Four particles with a power-law potential: the lowest level of each permutation symmetry

Four particles of equal mass move in the three-dimensional continuum at zero total momentum, with H = Σpᵢ²/2m + Σv(rᵢⱼ) over 6 pairs and v(r) = r^(3/2). Units are ħ = m = 1. Functions of their positions are sorted by Young diagrams, from the symmetric [4] to the antisymmetric [1,1,1,1]. Bound the bottom E of the spectrum for each diagram. Which orderings follow?

Bounds and ranges are rounded outwards (lower ends down, upper ends up). Gaps come from the printed numbers.

Pairs. At zero total momentum H is the sum over pairs of ap² + v with a = 2/4 (Hall–Post), so an even pair is above that operator's lowest even level, and an odd pair above its lowest odd one. These are at least 2.012 and 3.158. On average, even pairs outnumber odd ones by the diagram's content, Σ(column − row).
Stars. H is also half the sum, over each choice of a central particle, of the others moving independently around it in ap² + v with a = 1/3 (Lévy-Leblond). They must fill its levels as if each column of the diagram were one kind of fermion. Let Fₙ be the sum of the lowest n states; labels such as 1p count the levels within a partial wave. A column of length n then contributes [(4 − n)Fₙ + nFₙ₋₁]/2. The lowest states are at or above 1.691 (1s) and 2.654 (1p ×3).
diagram | content | even, odd pairs | pairs: E ≥
[4] | 6 | 6, 0 | 12.07
[3,1] | 2 | 4, 2 | 14.36
[2,2] | 0 | 3, 3 | 15.51
[2,1,1] | −2 | 2, 4 | 16.65
[1,1,1,1] | −6 | 0, 6 | 18.94
Stars beat pairs for none of these; for [1,1,1,1] they give 2 F₃ ≥ 13.99.

Upper bounds come from one determinant for each column, a product that has exactly that symmetry because the columns fill nested sets of oscillator orbitals, the lowest being exp(−r²/2s), filled in the order x, y, z, xx, xy, xz, yy, …. With Q quanta, their internal kinetic energy is (Q + 4.5)/2s, and their potential energy is a sum of Talmi integrals Iₖ, the means of v in the densities r²ᵏ exp(−r²/2s). As v is concave in r², any tangent α + λr² lies above it, and that solvable problem bounds E from the same side (envelope theory). The gap to the best lower bound is relative to the trial state's kinetic energy.
diagram | Q | ⟨V⟩ | s | E ≤ | envelope: E ≤ | gap
[4] | 0 | 6I₀ | 0.435 | 12.09 | 12.50 | 0.39%
[3,1] | 1 | 4I₀ + 2I₁ | 0.446 | 14.38 | 14.84 | 0.32%
[2,2] | 2 | (11/4)I₀ + (5/2)I₁ + (3/4)I₂ | 0.456 | 16.63 | 17.13 | 16%
[2,1,1] | 2 | 2I₀ + 4I₁ | 0.455 | 16.68 | 17.13 | 0.42%
[1,1,1,1] | 3 | 6I₁ | 0.461 | 18.97 | 19.36 | 0.37%

What follows. The bounds order 10 of the 10 pairs of diagrams, through chains of these steps: [4] is below [3,1]; [3,1] is below [2,2]; [2,2] is below [2,1,1]; [2,1,1] is below [1,1,1,1]. The step from [4] to [3,1] costs between 2.270 and 2.310.